Ground state of 19 particles with the inverse-cube repulsion 1/r³ in a 3D harmonic trap

19 identical classical particles move in 3 dimensions, each with the energy U = ρ²/2 at distance ρ from the centre. Each of the 171 pairs adds v = 1/r³, with r the straight-line distance. Enclose the lowest energy E₀ over all configurations.

Bounds are rounded outwards (lower ones down, upper ones up). Gaps come from the printed bounds, and shares of the gap are rounded so that they add up.

The tangent in r² at r = 2.25 gives v ≥ 0.21947 − 0.026013r² (rounded outwards). As Σ_pairs r² ≤ 19 Σρ², each particle is left with U − 0.494247ρ² ≥ 0, and E₀ ≥ 37.5.

The best of 600 numerical descents (point group D4d), with its particles grouped by ρ, and with distances and energies from the unrounded positions:
particles | ρ | nearest r | ΣU | Σv within
1 | 0 | 1.762 | 0 | 0
18 | 1.76 to 1.91 | 1.48 to 1.53 | 29.570 | 16.674
Pairs between rows add 3.039. The total, verified and rounded up, gives E₀ ≤ 49.29.

Let K(x, x′) = Σ_m K_m(ρ, ρ′) P_m(cos γ), with Legendre polynomials of the angle γ at the centre. If each K_m is a positive semidefinite form in a few functions of ρ, then Σ_ij K, with i = j included, is a sum of squares. Subtracting it and sharing the one-body terms among the pairs gives E₀ ≥ 171 min [v − 2K(x, x′) + W(x) + W(x′)] with W = [U − K(x, x)]/18. With functions adapted to the trial configuration above, a semidefinite program picks K at sampled positions, and the minimum is then bounded rigorously on small cells, and far out by the growth of U. Its dual, the relaxed optimum, is a pair distribution that no configuration need have. The table gives its (uncertified) particle count and mean ρ in zones cut midway between the rows above. Gaps are relative to 19a|v′(a)| = 17.6, with a = 1.48 the median nearest distance.
functions for m = 0, 1, … | relaxed optimum | lower bound | gap | seconds
3 1 1 | 1.29 at 0.25, 17.71 at 1.59 | 40.68 | 49% | 8.3
4 2 2 1 1 | 0.7 at 0.03, 18.3 at 1.72 | 47.29 | 11% | 9.0
4 3 2 2 1 1 1 | 1.23 at 0.14, 17.77 at 1.79 | 48.41 | 5.0% | 8.4
5 4 3 3 2 2 1 1 1 | 1.27 at 0.3, 17.73 at 1.82 | 48.91 | 2.2% | 9.6
6 4 4 3 3 3 2 2 1 1 1 0 1 | 1.1 at 0.15, 17.9 at 1.81 | 49.07 | 1.3% | 10

A harmonic costs nothing on a thin shell where its own sum vanishes. On the trial's largest row, the unrounded angles give Σ_ij P_m(cos γ) = 0, 0.002, 0, 0.28, 0.12, 0.68, 62.3, 41.43, 9.8, 10.09, 0.8, 11.41 for m = 1 to 12. Of the best kernel's gap of 0.22 (with shares from unrounded values), 18% is the trial's Σ_ij K, led by m = 4 (8%), m = 6 (3%) and m = 9 (3%). Passing from sampled positions to whole cells loses 14%, and the rest is pairs above the minimum.

The number n of particles with ρ < 0.875 is 1 in the trial and 1.1 in the best kernel's relaxed optimum. Once n is fixed, pairs with two, one or no particles there can have separate minima. For n = 1 a new kernel gives 18 × 0.28681 + 153 × 0.28715 ≥ 49.09. One more kernel is made for n = 0 and one for n = 2 to 19 together (56 s in all), and each n takes the best bound from any kernel, the earlier ones included:
n | E, at least
0 | 49.39
1 | 49.09
2 | 49.14
3 | 49.27
4 to 19 | 49.41
Bounds above 49.29 rule out all but n = 1 to 3 for a ground state. In all, 49.09 ≤ E₀ ≤ 49.29, a gap of 1.1% against the tangent's 67%.